Two spinless fermions in a row of four wells, in one dimension

Two spinless fermions (ħ = m = 1) move in the continuum on the whole line, in the potential v(x) = −4/cosh²(x + 3.25) − 4.5/cosh²(x + 1.25) − 4.5/cosh²(x − 1.25) − 4/cosh²(x − 3.25). They have the Gaussian repulsion w(r) = 0.5 exp(−4r²). E is the lowest level, and E′ the second level.

Bounds, including those on v and orbital energies, are rounded outwards (lower ones down, upper ones up). Gaps come from the printed numbers.

Cutting the line at ±7 with Neumann conditions can only lower E, and v ≥ −0.010 outside. With one or two particles out there, their repulsion dropped and the rest bounded as below, the energy is at least −4.008 − 0.010 = −4.018 or −2 × 0.010 = −0.020. So a lower bound for |x| < 7 holds on the whole line, up to −4.018.

Inside the cuts, orbitals 1 to 4 have energies of at least −4.00772, −3.91846, −3.26665, −3.15517. Dropping w gives E ≥ −4.00772 − 3.91846 = −7.92618.

A preliminary trial state gives E ≤ −7.92. Bazley's inequality w ≥ P[P(w + c)⁻¹P]⁻¹P − c holds for any projection P and shift c > 0. If P keeps the orbital products with energy under the cutoff −7.92 + c, all others stay at or above −7.92, and a finite matrix gives the bound. For the orbitals (1,2) alone, ⟨w⟩ ≈ 0.0798 − 0.0792 ≈ 0.0006 would become 1/1.4276 − 0.7 ≈ 0.0005 at c = 0.7. The cutoff −7.22 keeps (1,2) and (1,3), where 1/(w + 0.7) ≈ [[1.428, 0], [0, 1.420]]. From unrounded entries and orbital energies, H becomes [[−7.926, 0], [0, −7.270]], which gives −7.926. The final trial state's main configurations in the first eight orbitals have these uncertified weights.
orbitals | energy | in that matrix's lowest state | in the final trial state
(1,2) | −4.00772 − 3.91846 = −7.92618 | 1.0000 | 1.0000
all others | – | under 0.0005 | under 0.0005

Rayleigh–Ritz with walls at ±7 gives upper bounds, and gaps are relative to w's effect, 0.000592.
c | cutoff | Neumann states | lower | upper | gap | time
0.7 | −7.22 | 2 | −7.92569 | −7.92557 | 20% | 20 ms
1 | −6.92 | 5 | −7.925660 | −7.925581 | 13% | 20 ms
3 | −4.92 | 14 | −7.925614 | −7.925586 | 4.7% | 20 ms
5 | −2.92 | 36 | −7.925604 | −7.925588 | 2.7% | 30 ms
So −7.925604 ≤ E ≤ −7.925588. Removing one particle leaves one particle in [−4.00772, −4.00771], costing 3.917868 to 3.917894.

The same method encloses the other states.
state | bound without w (inside the cuts) | main orbitals and weight | lower | upper | minus E
second level | −7.27437 | (1,3), over 99% | −7.2692939 | −7.2692900 | [0.6562941, 0.6563140]
third level | −7.18511 | (2,3), 96% | −7.1795335 | −7.1795295 | [0.7460545, 0.7460745]

Other repulsions give:
w | E | E′ − E
0.05 exp(−4r²) | [−7.92612, −7.92611] | [0.65228, 0.65230]
0.125 exp(−4r²) | [−7.92603, −7.92602] | [0.65297, 0.65300]
0.25 exp(−4r²) | [−7.92589, −7.92588] | [0.65412, 0.65414]
0.75 exp(−4r²) | [−7.92532, −7.92531] | [0.65834, 0.65836]